Proving Temple's hypothesis for ¹A₁′, ³E₁′ and ¹E₁′ in two electrons on five charges 2/3 (regular pentagon, R = 2.5 bohr)

Two electrons move in the continuum around fixed point charges: X(1), X(2), X(3), X(4) and X(5) go round a regular pentagon of side R, where R = 2.5. In atomic units Ĥ = h₁ + h₂ + 1/r₁₂, with h = −∇²/2 − (2/3)/r_X(1) − (2/3)/r_X(2) − (2/3)/r_X(3) − (2/3)/r_X(4) − (2/3)/r_X(5). Energies omit the Coulomb energy among the centres, 5·(4/9)/2.5 + 5·(4/9)/4.045 ≈ 1.438. The point group is D5h, with X(1) at (2.13, 0, 0) and the others placed by symmetry. In each of the sectors ¹A₁′ (totally symmetric), ³E₁′ (transforming like x) and ¹E₁′, the levels are E₀ ≤ E₁ ≤ …, with each multiplet counted once. How much repulsion must a bound on E₁ keep for Temple's inequality to bound E₀?

Bounds are rounded outwards (lower ones and ρ down, upper ones up). Gaps and widths come from the printed numbers, and the gaps are rounded up.

For a normalized ψ of K symmetrized correlated Gaussians, λ = ⟨Ĥ⟩ is an upper bound and r = (Ĥ − λ)ψ is the residual. If λ < ρ ≤ E₁, then (Ĥ − E₀)(Ĥ − ρ) ≥ 0, which gives Temple's E₀ ≥ λ − ‖r‖²/(ρ − λ). Even with half its kinetic energy, h is certified to stay above −1.5. So with T the electrons' kinetic energy and any s > 0, Ĥ + c ≥ (T + s)/2 for c = 3 + s/2. Dividing the product by Ĥ + c discounts the residual's short wavelengths, and gives the weighted bound E₀ ≥ λ − μ(ρ + c)/(ρ − λ) for a certified μ ≥ 2⟨r|(T + s)⁻¹|r⟩. Both norms are rounded up far enough to cover the rounding of λ.

The states of h below −0.271 are counted by the eigenvalues above 1 of its Birman–Schwinger kernel. Expanding that in 1425 Sturmians, with a bound on the rest, shows that eigenvalue number 29 is at most 0.959, so there are only 28: 5×a₁′ + 4×e₁′ + 3×a₂″ + 3×e₂′ + 2×e₁″ + e₂″. Gaussian orbitals |i⟩ approximate those, and 2×e₂′ + 2×a₁′ + e₁″ + e₁′ more, marked °, allow for correlation. Bounds on their residuals prove h ≥ Σ eᵢ|i⟩⟨i| − 0.271(1 − P), where P projects on all 38. These are the main ones used below, with their radius about the centre of charge and their e:

orbital | √⟨r²⟩ | e
1a₁′ | 2.18 | −1.2468
1e₁′ | 2.67 | −0.9934
1e₂′ | 3.31 | −0.6828
2a₁′ | 4.1 | −0.6118
3a₁′ | 4.3 | −0.5140
2e₁′ | 5.4 | −0.4737
3e₁′ | 6.1 | −0.3298
4e₁′ | 9.2 | −0.2817
5e₁′° | 5.8 | −0.1018

Without repulsion a configuration has its bare energy, the sum of its e. A state with an electron outside P is only known to lie above −1.2468 − 0.271 = −1.5178, a ceiling on every bound from these orbitals. Bazley's projection restores part of the repulsion: by Cauchy–Schwarz, 1/r₁₂ is at least the operator that is (Q r₁₂ Q)⁻¹ on a set Q of configurations and 0 elsewhere, so that replacement lowers every level. A bound is set either by an eigenvalue of the matrix inside Q or by something left outside. Q starts from the lowest two configurations. Each later step adds the lowest one outside if that holds the bound down, and otherwise the one that gains most at that step. The first few give a certificate: with their bare energies D on a diagonal and a rounded matrix M ≥ Q r₁₂ Q, completing squares in D + M⁻¹ − x leaves as many negative ones as there are eigenvalues below x. That is done with the exact M⁻¹ and shown rounded, without terms under 0.0005, and rounding M and x can leave it a little below the table's row for the same configurations. The conclusions use each table's last row, and not these short certificates. Each table also shows how far below λ the two bounds on E₀ fall with that ρ, rounded up.

¹A₁′ has 7·8/2 (a₁′⊗a₁′) + 5·6/2 (e₁′⊗e₁′) + 3·4/2 (a₂″⊗a₂″) + 5·6/2 (e₂′⊗e₂′) + 3·4/2 (e₁″⊗e₁″) + 1·2/2 (e₂″⊗e₂″) = 71 configurations. With K = 128 (80 s), λ = −2.10902951, ‖r‖² = 0.00170, s = 0.5, c = 3.25 and μ = 4.69×10⁻⁷.

added to Q | its bare energy | ρ set by | ρ | ρ − λ | Temple gap | weighted gap
nothing |  | (1e₁′)² | −1.987 | 0.12202951 | 0.0140 | 0.00000486
(1a₁′)² | −1.2468 − 1.2468 = −2.4936 | (1e₁′)² | −1.987 | 0.12202951 | 0.0140 | 0.00000486
(1e₁′)² | −0.9934 − 0.9934 = −1.9868 | 1a₁′ 2a₁′ | −1.859 | 0.25002951 | 0.00680 | 0.00000261
1a₁′ 2a₁′ | −1.2468 − 0.6118 = −1.8586 | 1a₁′ 3a₁′ | −1.761 | 0.34802951 | 0.00489 | 0.00000201
1a₁′ 3a₁′ | −1.2468 − 0.5140 = −1.7608 | Q's matrix | −1.656 | 0.45302951 | 0.00376 | 0.00000166
(1e₂′)² | −0.6828 − 0.6828 = −1.3656 | Q's matrix | −1.648 | 0.46102951 | 0.00369 | 0.00000163
1e₁′ 2e₁′ | −0.9934 − 0.4737 = −1.4671 | Q's matrix | −1.641 | 0.46802951 | 0.00364 | 0.00000162
all 71 |  | Q's matrix | −1.621 | 0.48802951 | 0.00349 | 0.00000157

Dropping the repulsion already gives ρ > λ. For the first three, with x = −1.657:

rows of M | rows of M⁻¹, to four decimals | diagonal of D + M⁻¹ − x
2.84  −0.83  −0.71 | 0.3906  0.0861  0.0533 | −0.4460
−0.83  3.38  0.62 | 0.0861  0.3231  −0.0331 | −0.0067
−0.71  0.62  4.20 | 0.0533  −0.0331  0.2520 | 0.0504

The quadratic form is about −0.446(v₁ − 0.193v₂ − 0.120v₃)² + 0.0568(v₃ − 0.402v₂)² + 0.0007v₂². Outside Q nothing is below 1a₁′ 3a₁′ at −1.7608, so E₁ ≥ −1.7608.

³E₁′ has 7·5 (a₁′⊗e₁′) + 5·5 (e₁′⊗e₂′) + 3·3 (a₂″⊗e₁″) + 5·4/2 (e₂′⊗e₂′) + 3·1 (e₁″⊗e₂″) = 82 configurations. With K = 128 (73 s), λ = −1.95679636, ‖r‖² = 0.00277, s = 0.5, c = 3.25 and μ = 2.09×10⁻⁶.

added to Q | its bare energy | ρ set by | ρ | ρ − λ | Temple gap | weighted gap
nothing |  | 1a₁′ 2e₁′ | −1.721 | 0.23579636 | 0.0118 | 0.00001356
1a₁′ 1e₁′ | −1.2468 − 0.9934 = −2.2402 | 1a₁′ 2e₁′ | −1.721 | 0.23579636 | 0.0118 | 0.00001356
1a₁′ 2e₁′ | −1.2468 − 0.4737 = −1.7205 | 1e₁′ 1e₂′ | −1.677 | 0.27979636 | 0.00991 | 0.00001175
1e₁′ 1e₂′ | −0.9934 − 0.6828 = −1.6762 | 1e₁′ 2a₁′ | −1.606 | 0.35079636 | 0.00790 | 0.00000980
1e₁′ 2a₁′ | −0.9934 − 0.6118 = −1.6052 | 1a₁′ 3e₁′ | −1.577 | 0.37979636 | 0.00730 | 0.00000921
1a₁′ 3e₁′ | −1.2468 − 0.3298 = −1.5766 | Q's matrix | −1.537 | 0.41979636 | 0.00660 | 0.00000853
1a₁′ 5e₁′° | −1.2468 − 0.1018 = −1.3486 | Q's matrix | −1.535 | 0.42179636 | 0.00657 | 0.00000850
all 82 |  | Q's matrix | −1.530 | 0.42679636 | 0.00650 | 0.00000843

Dropping the repulsion already gives ρ > λ. For the first three, with x = −1.537:

rows of M | rows of M⁻¹, to four decimals | diagonal of D + M⁻¹ − x
3.78  −0.51  −0.59 | 0.2738  0.0235  0.0393 | −0.4294
−0.51  5.52  0.26 | 0.0235  0.1837  −0.0086 | 0.0002
−0.59  0.26  3.96 | 0.0393  −0.0086  0.2589 | 0.1197

The quadratic form is about −0.429(v₁ − 0.055v₂ − 0.091v₃)² + 0.123(v₃ − 0.052v₂)² + 0.0012v₂². Outside Q nothing is below 1e₁′ 2a₁′ at −1.6052, so E₁ ≥ −1.6052.

¹E₁′ has 7·5 (a₁′⊗e₁′) + 5·5 (e₁′⊗e₂′) + 3·3 (a₂″⊗e₁″) + 5·6/2 (e₂′⊗e₂′) + 3·1 (e₁″⊗e₂″) + 1·2/2 (e₂″⊗e₂″) = 88 configurations. With K = 128 (76 s), λ = −1.8181724, ‖r‖² = 0.00407, s = 0.5, c = 3.25 and μ = 4.91×10⁻⁶.

added to Q | its bare energy | ρ set by | ρ | ρ − λ | Temple gap | weighted gap
nothing |  | 1a₁′ 2e₁′ | −1.721 | 0.0971724 | 0.0419 | 0.0000773
1a₁′ 1e₁′ | −1.2468 − 0.9934 = −2.2402 | 1a₁′ 2e₁′ | −1.721 | 0.0971724 | 0.0419 | 0.0000773
1a₁′ 2e₁′ | −1.2468 − 0.4737 = −1.7205 | 1e₁′ 1e₂′ | −1.677 | 0.1411724 | 0.0289 | 0.0000548
1e₁′ 1e₂′ | −0.9934 − 0.6828 = −1.6762 | 1e₁′ 2a₁′ | −1.606 | 0.2121724 | 0.0192 | 0.0000381
1e₁′ 2a₁′ | −0.9934 − 0.6118 = −1.6052 | 1a₁′ 3e₁′ | −1.577 | 0.2411724 | 0.0169 | 0.0000341
1a₁′ 3e₁′ | −1.2468 − 0.3298 = −1.5766 | Q's matrix | −1.530 | 0.2881724 | 0.0142 | 0.0000294
1a₁′ 5e₁′° | −1.2468 − 0.1018 = −1.3486 | 1a₁′ 4e₁′ | −1.529 | 0.2891724 | 0.0141 | 0.0000293
all 88 |  | Q's matrix | −1.524 | 0.2941724 | 0.0139 | 0.0000289

Dropping the repulsion already gives ρ > λ. For the first three, with x = −1.529:

rows of M | rows of M⁻¹, to four decimals | diagonal of D + M⁻¹ − x
2.60  −0.60  −0.76 | 0.4172  0.0417  0.0786 | −0.2940
−0.60  5.49  0.27 | 0.0417  0.1869  −0.0048 | −0.0046
−0.76  0.27  3.89 | 0.0786  −0.0048  0.2728 | 0.1256

The quadratic form is about −0.294(v₁ − 0.142v₂ − 0.267v₃)² + 0.147(v₃ + 0.043v₂)² + 0.0011v₂². Outside Q nothing is below 1e₁′ 2a₁′ at −1.6052, so E₁ ≥ −1.6052.

Below, E₀ is enclosed by λ and the smallest gap. Separate Ritz calculations bound E₁ from above. The width of E₀'s enclosure is given relative to the ionization energy (the ion's ground energy, from a separate trial function, less this level's upper bound: −1.247 + 2.109 = 0.862 for ¹A₁′, −1.247 + 1.956 = 0.709 for ³E₁′, −1.247 + 1.818 = 0.571 for ¹E₁′).

sector | leading configurations of E₀ → E₁ (uncertified) | E₀ | width | E₁ | E₁ − E₀
¹A₁′ | (1a₁′)² (91%) → (1e₁′)² (72%) | [−2.10903108, −2.10902951] | 0.00018% | [−1.621, −1.608] | [0.488, 0.502]
³E₁′ | 1a₁′ 1e₁′ (97%) → 1a₁′ 2e₁′ (89%) | [−1.95680479, −1.95679636] | 0.0012% | [−1.53, −1.527] | [0.426, 0.430]
¹E₁′ | 1a₁′ 1e₁′ (88%) → 1a₁′ 2e₁′ (79%) | [−1.8182013, −1.8181724] | 0.0051% | [−1.524, −1.519] | [0.294, 0.300]

The second Ritz value of ψ's Gaussians, −1.606 in ¹A₁′, −1.514 in ³E₁′ and −1.514 in ¹E₁′, is above E₁ and would be a false ρ. The lowest triplet is ³E₁′, as the same methods give ³A₂″ ≥ −1.7055, ³A₂′ ≥ −1.6898, ³E₂′ ≥ −1.6495 and at least −1.6227 in every other sector.